Pairing of 8 active protons in the orbits above ⁷⁸Ni: quasi-spin bounds

Above a frozen core, the model keeps four levels (f5/2, p3/2, p1/2, g9/2) at ε = 0, 1.1, 2.5, 4 MeV, with room for Ω = 3, 2, 1, 5 time-reversed pairs. All 8 protons are paired (seniority 0). With p_j pairs in level j, and S₊ = Σ S_j₊ creating a pair in any state,
H = 2.2 p₂ + 5 p₃ + 8 p₄ − G S₊S₋, G = 0.2 MeV.
Bound the lowest energy E in this sector.

Bounds are rounded outwards (lower ones down, upper ones up), and the terms that go into them to the safe side. Gaps come from the printed numbers, unless stated otherwise.

The levels are quasi-spins 3/2, 1, 1/2, 5/2, with S_j₊S_j₋ = p_j(Ω_j − p_j + 1). The Fermi sea p = (3, 1, 0, 0) gives E ≤ 2.2 − 0.2·(3·1 + 1·2) = 1.2. The total quasi-spin is ≤ 11/2, so its Casimir gives S₊S₋ ≤ 4·8 = 32 and E ≥ 2.2 − 0.2·32 = −4.2. The state φ that attains 32 fills each level to 4/11, and has energy (4/11)·49.4 − 6.4 ≤ 11.564.

Schur complement. The state φ draws 4 of 11 places without replacement, so its energy variance is (4·7/10)·[354.68/11 − (49.4/11)²] ≤ 33.8111. Orthogonal to φ the quasi-spin is ≤ 9/2, so S₊S₋ ≤ 3·7 and H ≥ 2.2 − 0.2·21 = −2. With φ's energy rounded down, the lower root of (11.5636 − E)(−2 − E) = 33.8111 gives E ≥ −4.152.

Cauchy–Schwarz. With weights w = 0.453, 0.352, 0.051, 0.144 of sum 1, S₊S₋ ≤ Σ S_j₊S_j₋/w_j, so H ≥ Σ f_j(p_j) with convex f_j:
f₁ = −(0.2/0.453) p(4 − p), increments −1.325, −0.442, 0.442
f₂ = 2.2 p − (0.2/0.352) p(3 − p), increments 1.064, 2.200
f₃ = 5 p − (0.2/0.051) p(2 − p), increments 1.078
f₄ = 8 p − (0.2/0.144) p(6 − p), increments 1.056, 3.833, 6.611, 9.389, 12.167
The 4 smallest increments end at 1.056 (next: 1.064) and give p = (3, 0, 0, 1), so E ≥ −1.3246 + 0 + 0 + 1.0555 ≥ −0.270.

Pair vibrations (RPA). Close the lowest two levels, with five pairs and energy 4.4. Let b = S_j₋/√Ω_j above and S_j₊/√Ω_j below. Then b†b is at most the number of excitations and [b, b†] ≤ 1, so Bogoliubov's sum of squares for true bosons, if stable, still bounds H from below. The modes solve
3/z + 2/(z − 2.2) + 1/(5 − z) + 5/(8 − z) = 1/0.2.
At z = 3.0001 the left side is at most 1.0000 + 2.4997 + 0.5001 + 1.0001 < 1/0.2, so this chemical potential is stable, and the roots below that are ≤ 0.5635 and 3.0001. Their shifts from the closed levels give the zero-point energy, and the missing pair counts at the chemical potential, so E ≥ 4.4 − 3.0001 − (0.5635 − 0) − (3.0001 − 2.2) ≥ 0.036.

Barta. No off-diagonal element of H is positive, so E is at least the least local energy Hψ/ψ of any ψ > 0. With the amplitude Π x_j^p_j on each placement of the 4 pairs, Hψ/ψ = Σ 2ε_j p_j − G[4 + (Σ p_j/x_j)(Σ (Ω_j − p_j) x_j)]. For x = 1, 0.36, 0.14, 0.11, the five lowest of the 20 fillings p and the highest are
(3, 1, 0, 0): 2.2 − 0.2·(4 + 5.7778·1.05) ≥ 0.186
(2, 2, 0, 0): 4.4 − 0.2·(4 + 7.5556·1.69) ≥ 1.046
(0, 0, 1, 3): 29 − 0.2·(4 + 34.4156·3.94) ≥ 1.080
(0, 2, 1, 1): 17.4 − 0.2·(4 + 21.7894·3.44) ≥ 1.608
(1, 2, 1, 0): 9.4 − 0.2·(4 + 13.6985·2.55) ≥ 1.613
(2, 0, 0, 2): 16 − 0.2·(4 + 20.1819·2.19) ≥ 6.360
So E ≥ 0.186.

The projected BCS state (S₁₊ + 0.27 S₂₊ + 0.059 S₃₊ + 0.032 S₄₊)⁴|0⟩/4! has a squared norm of about 0.174, the t⁴ coefficient of (1 + t)³ (1 + 0.0729 t)² (1 + 0.003481 t) (1 + 0.001024 t)⁵. It has ⟨p⟩ ≈ 2.88, 1.04, 0.0294, 0.0434 and, from unrounded values, Σ 2ε_j⟨p_j⟩ ≤ 2.78776 and ⟨S₊S₋⟩ ≥ 9.88851, so E ≤ 2.78776 − 0.2·9.88851 ≤ 0.8101. Barta's least and greatest local energies Hψ/ψ for a converged ψ > 0 (20 components, 10 ms) give 0.7745 ≤ E ≤ 0.7746, with ⟨p⟩ ≈ 2.89, 1.04, 0.0279, 0.0430. That upper bound is a gain of 0.4254 MeV on the sea, of which this projected state misses 8.3%.

The column G = 0.2 gives the gap from each lower bound above to 0.7746, as a share of that gain. The other two use their own gains, and retuned, unrounded bounds.
method | G = 0.05 | G = 0.2 | G = 0.8 | time
Casimir | 6417% | 1169% | 123% | <1 ms
Schur | 13262% | 1158% | 66% | <1 ms
Cauchy–Schwarz | 1229% | 246% | 71% | 70 ms
bosons | 46% | 174% | 77% | 50 ms
Barta | 338% | 138% | 12% | 40 ms